Model of an ion on its first red and second blue sidebands: lowest level of a sector

A doublet (σz = ±1, σ₊ = σ₋† = |↑⟩⟨↓|) couples to an untruncated oscillator a. In units of a's quantum,
H = a†a + 1.5σz + 1.5(aσ₊ + a†σ₋) + 0.1(a†²σ₊ + a²σ₋).
Enclose the lowest energy E among the states that H connects to |1,↑⟩ (one quantum).

Bounds are rounded outwards (lower ones down, upper ones up). Gaps, misses and percentage errors come from the printed numbers.

a²σ₋ annihilates |1,↑⟩, and a†σ₋ and a†²σ₊ alternately generate |1,↑⟩, |2,↓⟩, |4,↑⟩, |5,↓⟩, |7,↑⟩, …. In this chain d(n) = ⟨n|H|n⟩ and β(n) = ⟨n−1|H|n⟩², counting sites from 0.
|3j+1,↑⟩: d(2j) = (3j+1) + 1.5 = 3j + 2.5, β(2j) = 0.01(3j+1)(3j).
|3j+2,↓⟩: d(2j+1) = (3j+2) − 1.5 = 3j + 0.5, β(2j+1) = 2.25(3j+2).
Thus d = 2.5, 0.5, 5.5, 3.5, 8.5, 6.5, 11.5, 9.5, … and β = 0, 4.5, 0.12, 11.25, 0.42, 18, 0.9, 24.75, ….

For any weight q > 0, a link can lower the energy by at most qψ(n)² + (β/q)ψ(n−1)², by a completed square. So H ≥ diag R, with R(n) = d(n) − q(n) − β(n+1)/q(n+1) and q(0) = 0. The weights q(2j) = 0.8(3j+1) and q(2j+1) = 0.75(3j+2) give, for n ≥ 1,
R(2j) = 3j + 2.5 − 0.8(3j+1) − 3 = 0.6j − 1.3,
R(2j+1) = 3j + 0.5 − 0.75(3j+2) − 0.0125(3j+3) = 0.7125j − 1.0375.
So R = −0.5, −1.0375, −0.7, −0.325, −0.1, … and E ≥ R(1) = −1.0375.

Now keep sites 0 to 4 exact. For the tail, q(2j) = 0.625(3j+1) and q(2j+1) = 0.625(3j+2) give, for n ≥ 1,
R(2j) = 3j + 2.5 − 0.625(3j+1) − 3.6 = 1.125j − 1.725,
R(2j+1) = 3j + 0.5 − 0.625(3j+2) − 0.016(3j+3) = 1.077j − 0.798.
Beyond site 4, R(n) ≥ R(5) = 1.356 ≥ x = −0.869, so there the pivots of H − x, eliminated inwards by p(n) = d(n) − x − β(n+1)/p(n+1), are at least q(n). From q(5) = 5, rounding down:
p(4): 9.369 − 18/5 → 5.769
p(3): 4.369 − 0.42/5.769 → 4.296
p(2): 6.369 − 11.25/4.296 → 3.75
p(1): 1.369 − 0.12/3.75 → 1.337
p(0): 3.369 − 4.5/1.337 → 0.003
All are positive, so E ≥ −0.869. The state ψ = (31, −50, 5, −4) has Σψ² = 3502 and Σdψ² = 2402.5 + 1250 + 137.5 + 56 = 3846, and the links subtract 2(1550√4.5 + 250√0.12 + 20√11.25) ≥ 6883.4, so ⟨H⟩ ≤ (3846 − 6883.4)/3502 ≤ −0.867.

The coupling lowers the level by S = d(1) − E ≈ 1.37. Each row is a separate certificate, whose pivots keep more digits than the worked ones.
last site kept | lower (pivots) | upper (chain cut there) | gap/S | time
1 | −0.880 | −0.845 | 0.026 | 3 ms
2 | −0.877 | −0.858 | 0.014 | 4 ms
3 | −0.86817 | −0.86782 | 2.6e-4 | 3 ms
4 | −0.86809 | −0.86797 | 8.8e-5 | 3 ms
6 | −0.86803785 | −0.86803752 | 2.4e-7 | 3 ms
7 | −0.8680377172 | −0.8680377126 | 3.4e-9 | 3 ms

The bound −1.0375 misses by 12% of S, of which 92.0% is ⟨R⟩ − R(1) and 8.0% the dropped squares. Uncertified, ⟨a†a⟩ ≈ 1.74 and ⟨σz⟩ ≈ −0.425.

Second-order perturbation theory about site 1 gives 0.5 − 4.5/2 − 0.12/5 ≈ −1.774, which is too low by 66% of S.

With the couplings scaled by λ, new round weights, and the miss and S taken from each row's upper bound:
λ | bound from the least R | E | its miss/S
0.25 | 0.3470 | [0.3666, 0.3667] | 15%
0.5 | −0.0094 | [0.0368, 0.0369] | 10%
1.5 | −3.13 | [−1.91, −1.90] | 51%
2 | −7.50 | [−3.10, −3.09] | 123%
3 | −20.60 | [−7.35, −7.34] | 169%